Slicing a valley into transverse oscillators

A particle in two dimensions has H = −∇² + V with V = 2x⁴ − x + 16(y − x²/4)² (ħ²/2m = 1). E₀ is its lowest energy. Bound E₀ from below by solving for y at fixed x, and from above by a trial state.

Bounds are rounded outwards (lower ones down, upper ones up). Gaps and percentages come from the rounded numbers as printed.

At fixed x the y oscillator has energy at least 4. So E₀ is at least the lowest level of a particle on the line, for which now V = 2x⁴ − x + 4. For real W(x), integrating ‖ψ′ + Wψ‖² by parts gives H = A†A + U, with A = d/dx + W and U = V + W′ − W². As A†A ≥ 0, E₀ ≥ inf U, and a number lies under U if the difference can be written with no negative term.

With W = ax, U = 2x⁴ − a²x² − x + a + 4, and inf U is largest near a = 1.07. For W = x,
  W′ = 1 and W² = x²
  U = 2x⁴ − x² − x + 5
  U − 17/4 = 2x⁴ − x² − x + 3/4 = 2(x² − 1/2)² + (x − 1/2)² ≥ 0
so E₀ ≥ 17/4 = 4.25.

With W = bx + a, U = 2x⁴ − b²x² − (2ab + 1)x − a² + b + 4, and inf U is largest near a = −0.373 and b = 1.34. For W = 4x/3 − 1/3,
  W′ = 4/3 and W² = 16x²/9 − 8x/9 + 1/9
  U = 2x⁴ − 16x²/9 − x/9 + 47/9
  U − 47/10 = 2x⁴ − 16x²/9 − x/9 + 47/90 = 2(x² − 1/2)² + (2/9)(x − 1/4)² + 1/120 ≥ 0
so E₀ ≥ 47/10 = 4.7.

Upper bound, in the plane. Under ψ², let x and y − κx²/4 be independent Gaussians with variances α and β, and means x₀ and 0. The Gaussian has ⟨H⟩ = 1/(4α) + 1/(4β) + κ²(x₀² + α)/(16β) + 2x₀⁴ + 12x₀²α + 6α² − x₀ + 16β + (1 − κ)²(x₀⁴ + 6x₀²α + 3α²), and α = 1/4, β = 1/8, κ = 1/2 and x₀ = 1/8 give E₀ ≤ 1 + 2 + 17/512 + 609/2048 + 2 + 865/16384 = 88201/16384 < 5.384.

So 4.700 ≤ E₀ ≤ 5.384, a gap of 12% of the zero-point energy (5.70). Numerically (uncertified) E₀ ≈ 5.3271. On the same scale the lower bounds 4.250 and 4.700 miss it by 19% and 11%, and the upper by 1.0%. The problem on the line has its level near 5.2536, so slicing causes 12% of the best lower bound's miss.